A one-particle bond with moving nuclei: masses 30, 30 and 1 and charges 2/3, 2/3 and −1

In the 3D continuum (ħ = 1), three particles with masses 30, 30 and 1 and charges 2/3, 2/3 and −1 have
H = p₁²/60 + p₂²/60 + p₃²/2 + 4/(9r₁₂) − 2/(3r₁₃) − 2/(3r₂₃).
E is the bottom of the spectrum at zero total momentum, with no exchange symmetry imposed.

Final and intermediate bounds are rounded outwards (lower ones down, upper ones up) unless uncertified, with their coefficients and those of P rounded in the safe direction. Gaps come from the printed bounds.

1. Trial states. Any state's mean energy bounds E from above. With R = r₁₂, take ψ² = Rⁿ exp(−r₁₃ − r₂₃ − (b − 1)R). Integrating out particle 3 leaves R the weight (3 + 3R + R²)Rⁿ⁺²e^(−bR), and a factor 1/r₁₃ replaces the bracket by 3 + 3R. Below, the integrals are in units of n!/bⁿ⁺¹. By parts, ψ = e^(−F) has ⟨pᵢ²⟩ = ⟨∇ᵢ²F⟩/2. With ⟨1/r₂₃⟩ = ⟨1/r₁₃⟩, that gives ⟨p₃²⟩ = ⟨1/r₁₃⟩ and ⟨p₁²⟩ = ⟨p₂²⟩ = ⟨2/r₁₃ + 2(b − 1)/R − n/R²⟩/4. The kinetic energy is T = (31/60)⟨1/r₁₃⟩ + (2(b − 1)⟨1/R⟩ − n⟨1/R²⟩)/120, and the net attraction is V = (4/3)⟨1/r₁₃⟩ − (4/9)⟨1/R⟩. The best dilation gives −V²/(4T). A scan up to n = 24 suggests the last of these:
n = 0, b = 1.4: the norm is 6/1.4² + 18/1.4³ + 24/1.4⁴ ≈ 15.86839, and ⟨1/r₁₃⟩ ≈ (6/1.4² + 18/1.4³)/15.86839 ≈ 0.606299 and ⟨1/R⟩ ≈ (3/1.4 + 6/1.4² + 6/1.4³)/15.86839 ≈ 0.465748.
So T ≤ 0.31636, V ≥ 0.60139 and E ≤ −0.60139²/(4·0.31636) ≤ −0.2858.
n = 2, b = 2.4: the norm is 36/2.4² + 180/2.4³ + 360/2.4⁴ ≈ 30.1215, and ⟨1/r₁₃⟩ ≈ (36/2.4² + 180/2.4³)/30.1215 ≈ 0.63977, ⟨1/R⟩ ≈ (9/2.4 + 36/2.4² + 60/2.4³)/30.1215 ≈ 0.47608 and ⟨1/R²⟩ ≈ (3 + 9/2.4 + 12/2.4²)/30.1215 ≈ 0.29326.
So T ≤ 0.33677, V ≥ 0.64143 and E ≤ −0.64143²/(4·0.33677) ≤ −0.3054.
n = 7, b = 4.7: the norm is 216/4.7² + 2160/4.7³ + 7920/4.7⁴ ≈ 46.8134, and ⟨1/r₁₃⟩ ≈ (216/4.7² + 2160/4.7³)/46.8134 ≈ 0.65329, ⟨1/R⟩ ≈ (24/4.7 + 216/4.7² + 720/4.7³)/46.8134 ≈ 0.46609 and ⟨1/R²⟩ ≈ (3 + 24/4.7 + 72/4.7²)/46.8134 ≈ 0.24279.
So T ≤ 0.35212, V ≥ 0.66390 and E ≤ −0.66390²/(4·0.35212) ≤ −0.3129.

2. Fixed nuclei, from below. Dropping p₁² and p₂² can only lower E (Brattsev and Epstein). With r₁ and r₂ for r₁₃ and r₂₃, in units of length 3/2, and since 2/3 > 0.666, E is at least 4/9 times the least value of ε + 0.666/R, where ε is the lowest level of h = −∇²/2 − 1/r₁ − 1/r₂ with centres R apart. Put ξ = (r₁ + r₂)/R, η = (r₂ − r₁)/R, x = η² and ψ = (ξ + c)^σ·e^(−pξ)P(x), with σ = 2R/(2p) − 1. Then hψ/ψ + 2p²/R² = (GP/P − f)/(2r₁r₂), where y = 1/(ξ + c),
f = σ[2pc + σ + 1 − 2(p(c² − 1) + cσ)y + (σ − 1)(c² − 1)y²] and GP = (1 − x)(p²P − 2P′ − 4xP″) + 4xP′.
By Barta's inequality, P > 0 and GP ≥ P·max f prove that h is at least −2p²/R². P comes from the power series, and a polynomial is nonnegative on [0, 1] if its coefficients' running sums are.
R = 1, p = 0.856: σ = 2/1.712 − 1 ≈ 0.16822, and c = 0.92 gives f ≤ 0.4615 − 0.0078y + 0.0215y² ≤ 0.4633 for 0 < y ≤ 1/1.92. P = 1 + 0.134x has GP − 0.4633P = 0.001436 + 0.107368424x − 0.098186624x² ≥ 0. So R²ε ≥ −1.465472.
R = 1.7, p = 1.31: σ = 3.4/2.62 − 1 ≈ 0.29771, and c = 0.9 gives f ≤ 1.089 − 0.011y + 0.040y² ≤ 1.095 for 0 < y ≤ 1/1.9. P = 1 + 0.3105x + 0.0283x² has GP − 1.095P = 0.0001 + 0.00015155x + 0.05072808x² − 0.04856563x³ ≥ 0. So R²ε ≥ −3.4322.
R = 4.1, p = 2.58: σ = 8.2/5.16 − 1 ≈ 0.58915, and c = 0.896 gives f ≤ 3.661 − 0.022y + 0.048y² ≤ 3.663 for 0 < y ≤ 1/1.896. P = 1 + 1.49x + 0.56x² + 0.09x³ has GP − 3.663P = 0.0134 + 0.023766x + 0.258268x² + 0.321822x³ − 0.599076x⁴ ≥ 0. So R²ε ≥ −13.3128.

3. Between those distances. R²ε is concave, since in units of R the operator R²h is linear in R. So it lies above its chords, and for U = ε + 0.666/R:
R ≤ 0.58: the united atom gives R²ε ≥ −2R², and U ≥ −0.852.
0.58 to 1: R²ε ≥ 0.422 − 1.888R, so U ≥ 0.422/R² − 1.222/R ≥ −0.885, with the minimum at R ≈ 0.691.
1 to 1.7: R²ε ≥ 1.344 − 2.810R, so U ≥ 1.344/R² − 2.144/R ≥ −0.856, with the minimum at R ≈ 1.25.
1.7 to 4.1: R²ε ≥ 3.566 − 4.117R, so U ≥ 3.566/R² − 3.451/R ≥ −0.835, with the minimum at R ≈ 2.07.
R ≥ 4.1: ε rises with R (Lieb and Simon), so U ≥ −13.3128/4.1² ≥ −0.792.
So E ≥ −(4/9)·0.885 = −59/150 ≥ −0.3934.

Result: −0.3934 ≤ E ≤ −0.3129. The gap is 25.7% of the trial state's total binding, 0.3129. The continuum starts with the atom of particles 1 and 3, at −(30/31)·(2/3)²/2 = −20/93. So the system is bound by at least 0.0978, against 0.0707 from n = 0. The exact fixed-nucleus curve, which guided each R and p, would give −0.360 as the lower bound (uncertified).

Second case. Three particles with masses 30, 30 and 1 and charges 0.8, 0.8 and −1 have
H = p₁²/60 + p₂²/60 + p₃²/2 + 0.64/r₁₂ − 0.8/r₁₃ − 0.8/r₂₃.

1. Trial states. The kinetic energy is T = (31/60)⟨1/r₁₃⟩ + (2(b − 1)⟨1/R⟩ − n⟨1/R²⟩)/120, and the net attraction is V = 1.6⟨1/r₁₃⟩ − 0.64⟨1/R⟩. The best dilation gives −V²/(4T). A scan up to n = 24 suggests the last of these:
n = 0, b = 1.3: the norm is 6/1.3² + 18/1.3³ + 24/1.3⁴ ≈ 20.1464, and ⟨1/r₁₃⟩ ≈ (6/1.3² + 18/1.3³)/20.1464 ≈ 0.58290 and ⟨1/R⟩ ≈ (3/1.3 + 6/1.3² + 6/1.3³)/20.1464 ≈ 0.42633.
So T ≤ 0.30330, V ≥ 0.65978 and E ≤ −0.65978²/(4·0.30330) ≤ −0.3588.
n = 2, b = 2.2: the norm is 36/2.2² + 180/2.2³ + 360/2.2⁴ ≈ 39.71040, and ⟨1/r₁₃⟩ ≈ (36/2.2² + 180/2.2³)/39.71040 ≈ 0.613003, ⟨1/R⟩ ≈ (9/2.2 + 36/2.2² + 60/2.2³)/39.71040 ≈ 0.432224 and ⟨1/R²⟩ ≈ (3 + 9/2.2 + 12/2.2²)/39.71040 ≈ 0.241001.
So T ≤ 0.32135, V ≥ 0.70418 and E ≤ −0.70418²/(4·0.32135) ≤ −0.3857.
n = 8, b = 4.7: the norm is 270/4.7² + 2970/4.7³ + 11880/4.7⁴ ≈ 65.17496, and ⟨1/r₁₃⟩ ≈ (270/4.7² + 2970/4.7³)/65.17496 ≈ 0.626454, ⟨1/R⟩ ≈ (27/4.7 + 270/4.7² + 990/4.7³)/65.17496 ≈ 0.421985 and ⟨1/R²⟩ ≈ (3 + 27/4.7 + 90/4.7²)/65.17496 ≈ 0.196685.
So T ≤ 0.33658, V ≥ 0.73225 and E ≤ −0.73225²/(4·0.33658) ≤ −0.3982.

2. Fixed nuclei, from below. With r₁ and r₂ for r₁₃ and r₂₃, in units of length 5/4, E is at least 0.64 times the least value of ε + 0.8/R, where ε is the lowest level of h = −∇²/2 − 1/r₁ − 1/r₂ with centres R apart.
R = 1, p = 0.856: σ = 2/1.712 − 1 ≈ 0.16822, and c = 0.92 gives f ≤ 0.4615 − 0.0078y + 0.0215y² ≤ 0.4633 for 0 < y ≤ 1/1.92. P = 1 + 0.134x has GP − 0.4633P = 0.001436 + 0.107368424x − 0.098186624x² ≥ 0. So R²ε ≥ −1.465472.
R = 2.4, p = 1.72: σ = 4.8/3.44 − 1 ≈ 0.39535, and c = 0.9 gives f ≤ 1.776 − 0.022y + 0.046y² ≤ 1.778 for 0 < y ≤ 1/1.9. P = 1 + 0.59x + 0.1x² has GP − 1.778P = 0.0004 + 0.078036x + 0.372584x² − 0.29584x³ ≥ 0. So R²ε ≥ −5.9168.
R = 4.4, p = 2.73: σ = 8.8/5.46 − 1 ≈ 0.61172, and c = 0.9 gives f ≤ 3.992 − 0.038y + 0.046y² ≤ 3.992 for 0 < y ≤ 1/1.9. P = 1 + 1.73x + 0.74x² + 0.15x³ has GP − 3.992P = 0.0009 + 0.034457x − 0.032451x² + 1.303989x³ − 1.117935x⁴ ≥ 0. So R²ε ≥ −14.9058.

3. Between those distances. R²ε is concave, since in units of R the operator R²h is linear in R. So it lies above its chords, and for U = ε + 0.8/R:
R ≤ 0.64: the united atom gives R²ε ≥ −2R², and U ≥ −0.75.
0.64 to 1: R²ε ≥ 0.330 − 1.796R, so U ≥ 0.330/R² − 0.996/R ≥ −0.752, with the minimum at R ≈ 0.663.
1 to 2.4: R²ε ≥ 1.714 − 3.180R, so U ≥ 1.714/R² − 2.38/R ≥ −0.827, with the minimum at R ≈ 1.44.
2.4 to 4.4: R²ε ≥ 4.871 − 4.495R, so U ≥ 4.871/R² − 3.695/R ≥ −0.701, with the minimum at R ≈ 2.64.
R ≥ 4.4: ε rises with R (Lieb and Simon), so U ≥ −14.9058/4.4² ≥ −0.770.
So E ≥ −0.64·0.827 ≥ −0.5293.

Result: −0.5293 ≤ E ≤ −0.3982. The gap is 32.9% of the trial state's total binding, 0.3982. The continuum starts with the atom of particles 1 and 3, at −(30/31)·0.8²/2 = −48/155. So the system is bound by at least 0.0885, against 0.0491 from n = 0. The exact fixed-nucleus curve would give −0.458 as the lower bound (uncertified).